An exciton in a dielectric quantum well

Both carriers lie in the midplane of a slab of width L = 0.5, with 4 times its surroundings' permittivity, so v = 1/r + 2Σ 0.6ⁿ/√(r² + 0.25n²) over n ≥ 1. In excitonic units the relative motion in the continuum plane has H = −½∇² + V, with V = −v. Enclose E, the lowest level with angular momentum m = 3.

Bounds are rounded outwards (lower ones down, upper ones up), and coefficients so as to lower each tangent and raise the parabola. Gaps and percentages come from the printed numbers.

On radial functions, with measure r dr, H = −½(d²/dr² + (1/r)d/dr) + 4.5/r² + V. Near 0, v ≈ 1/r + 3.665, and far out v ≈ 4/r − 3.75/r³. Since V ≥ −4/r, the Coulomb level with no nodes, n = 7/2, gives E ≥ −4²/(2·3.5²) = −32/49. V is convex in 1/r, so it lies above its tangent at r = 3.5, −0.091 − 3.473/r. Hence E ≥ −0.091 − 3.473²/(2·3.5²) ≥ −0.584. V is concave in r², so it lies below the parabola −1.26 + 0.01991r² that touches at r = 4.5. Its frequency is ω = √0.03982, so E ≤ −1.26 + 4ω ≤ −0.461.

The positive function ψ = r³ (r + 0.5)^(0.36) exp(−1.06r) has
  Hψ/ψ = V − 0.5618 + 1.19/r + 2.9016/(r + 0.5) + 0.1152/(r + 0.5)².
Interval arithmetic shows that this exceeds −0.574 everywhere, so by Barta's theorem E does too.
Some values, each from the unrounded v:
r | r·v | V | tangent | parabola | Hψ/ψ
0.1 | 1.36 | −13.6 | −34.8 | −1.26 | 2.88
0.4 | 2.23 | −5.57 | −8.77 | −1.26 | 0.205
1 | 3.06 | −3.06 | −3.56 | −1.24 | −0.445
2 | 3.55 | −1.77 | −1.83 | −1.18 | −0.561
3 | 3.74 | −1.25 | −1.25 | −1.08 | −0.572
4 | 3.83 | −0.957 | −0.959 | −0.941 | −0.571
6 | 3.91 | −0.652 | −0.670 | −0.543 | −0.566
10 | 3.97 | −0.397 | −0.438 | 0.731 | −0.562
20 | 3.99 | −0.200 | −0.265 | 6.70 | −0.560

Temple's E ≥ ⟨H⟩ − variance/(ρ − ⟨H⟩) needs a floor ρ under all but one level of m = 3. The tangent at r = 5.5, with n = 9/2, gives −0.0315 − 3.726²/(2·4.5²) ≥ −0.3743. That is used as ρ. The trial φ = r³ (1 + (32/35)r)exp(−1.2r) has Hφ = r³ (578/175 − (576/875)r)exp(−1.2r) + (V + 1/r)φ, so ⟨H⟩ ≈ 0.49070 − 1.05882 = −0.56812, the first term being kinetic, with variance 1.54e-4. Subtracting 1.54e-4/0.194 gives E ≥ −0.5690.

Lehmann's and Ritz's bounds from r³ (1 + (α − 2/7)r)exp(−αr), with a geometric sequence of α chosen afresh in each row. The moments (uncertified) are Ritz's, and the variance is that of the mixture with the highest Temple bound. Gaps are relative to the binding at the best upper bound.
functions | first α | ratio | ⟨r⟩ | ⟨v⟩ | variance | lower | upper | gap/binding | seconds, given the α
1 | 1.2 | – | 3.97 | 1.06 | 1.5e-4 | −0.56892 | −0.56811 | 0.0014 | 0.004
2 | 1 | 1.3 | 4.08 | 1.04 | 2.8e-5 | −0.56858 | −0.56845 | 2.3e-4 | 0.005
3 | 0.88 | 1.3 | 4.07 | 1.04 | 8.2e-6 | −0.568521 | −0.568500 | 3.7e-5 | 0.005
5 | 0.9 | 1.2 | 4.07 | 1.04 | 3.2e-8 | −0.56850390 | −0.56850373 | 3.0e-7 | 0.007

So −0.56850390 ≤ E ≤ −0.56850373. Half of the variance comes from r < 3.5 with one function, and from r < 0.47 with 5. Relative to the binding energy, the earlier lower bounds fall short of the best upper one by 15% (Coulomb), 2.7% (tangent) and 0.97% (Barta).

Varying L:
L | tangent | parabola | lower | upper
0.175 | −0.64 | −0.492 | −0.63333 | −0.63332
0.35 | −0.611 | −0.477 | −0.59835 | −0.59834
0.5 | −0.584 | −0.461 | −0.56851 | −0.56850
0.7 | −0.549 | −0.44 | −0.53262 | −0.53261
1.4 | −0.4566 | −0.378 | −0.44020 | −0.44019